A two-electron ZnSe quantum dot in a magnetic field

Two electrons move in a continuous plane with ħω₀ = 5 meV of parabolic confinement and a perpendicular field of 2 T. ZnSe is modelled by one band with m* = 0.16, dielectric constant 9 and |g*| = 1.1, taking 1 hartree = 27211.4 meV and μ_B = 0.057884 meV/T as exact. Is the ground state a singlet or a triplet?

Bounds on ε, on energies and on the fields at which levels change order are rounded outwards (lower ones down, upper ones up). Percentages come from the printed bounds.

In meV, ½ħω_c = 0.057884 × 2/0.16 = 0.7235500, ħω = √(5² + 0.7235500²) = 5.052081, and the effective hartree is 27211.4 × 0.16/9² = 53.75091. So the relative motion is p² + r²/4 + λ/r with λ = √(53.75091/5.052081) = 3.261803. If λ/r raises its lowest level of angular momentum m by ε, the energy is 5.052081(2 + m + ε) − 0.7235500m, less 1.1 × 0.057884 × 2 = 0.127345 for the triplets of odd m. Only m ≥ 0 can win.

In the free state, Bazley gives ε ≥ min(λ/⟨r⟩, 2), and first order ε ≤ λ⟨r⟩/(2m + 1). The tangent 1/r ≥ 3/2a − r²/2a³ leaves an oscillator.
m | ⟨r⟩ | Bazley | a | tangent | first order
0 | √(π/2) | 2.000 | 2 | 2.4464 + 1(√0.1845 − 1), so 1.875 | 4.089
1 | (3/2)√(π/2) | 1.735 | 2.4 | 2.0386 + 2(√0.5281 − 1), so 1.492 | 2.045
2 | (15/8)√(π/2) | 1.388 | 2.7 | 1.8121 + 3(√0.6686 − 1), so 1.265 | 1.534

Now let f be that state times n powers of r. Rayleigh–Ritz gives upper bounds, and the inner projection λ/r ≥ λ|g⟩⟨g|r|g⟩⁻¹⟨g|, on the functions g = (free Hamiltonian − energy)f, gives lower ones.
m | at λ = 0 | simple bounds | n = 8
0 | 10.104 | [20.208, 30.763] | [22.54303, 22.54304]
1 | 14.305 | [23.070, 24.637] | [23.26415, 23.26416]
2 | 18.761 | [25.773, 26.512] | [25.97973, 25.97974]
The tangent at a = 3 puts m = 3 above 28.592 even with the Zeeman term, and rises by about 3.7 for each further m. So the ground state is the m = 0 singlet, with the m = 1 triplet 0.72111 to 0.72113 meV higher. Of the listed m, the simple bounds would leave m = 0 and 1 open.

The first five m have these energies at other fields, where a higher m may lie lower.
B (T) | ħω | λ | m = 0 | m = 1 | m = 2 | m = 3 | m = 4
0 | √(25 + 0²) = 5.000 | 3.279 | [22.356, 22.357] | [23.907, 23.908] | [27.178, 27.179] | [31.146, 31.147] | [35.451, 35.452]
0.5 | √(25 + 0.1809²) = 5.003 | 3.278 | [22.368, 22.369] | [23.707, 23.708] | [26.832, 26.833] | [30.590, 30.591] | [34.749, 34.750]
1 | √(25 + 0.3618²) = 5.013 | 3.274 | [22.403, 22.404] | [23.533, 23.534] | [26.517, 26.518] | [30.071, 30.072] | [34.089, 34.090]
3 | √(25 + 1.085²) = 5.116 | 3.241 | [22.773, 22.774] | [23.095, 23.096] | [25.562, 25.563] | [28.356, 28.357] | [31.873, 31.874]
4 | √(25 + 1.4471²) = 5.2052 | 3.213 | [23.089, 23.090] | [23.023, 23.024] | [25.260, 25.261] | [27.706, 27.707] | [31.007, 31.008]
6 | √(25 + 2.171²) = 5.451 | 3.140 | [23.960, 23.961] | [23.146, 23.147] | [24.978, 24.979] | [26.789, 26.790] | [29.721, 29.722]

These selected pairs of levels provably change order:
m | n | between (T) | width/upper end | time
0 and 1 | 2 | 2.75 and 9.11 | 70% | 0.44 s
0 and 1 | 3 | 3.822 and 3.836 | 0.36% | 0.29 s
0 and 1 | 4 | 3.82749 and 3.82757 | 0.0021% | 0.24 s
0 and 1 | 6 | 3.82751 and 3.82752 | 0.00026% | 0.21 s
1 and 3 | 8 | 16.41917 and 16.41918 | 6.1×10⁻⁵% | 0.27 s
1 and 2 | 8 | 28.76009 and 28.76010 | 3.5×10⁻⁵% | 0.33 s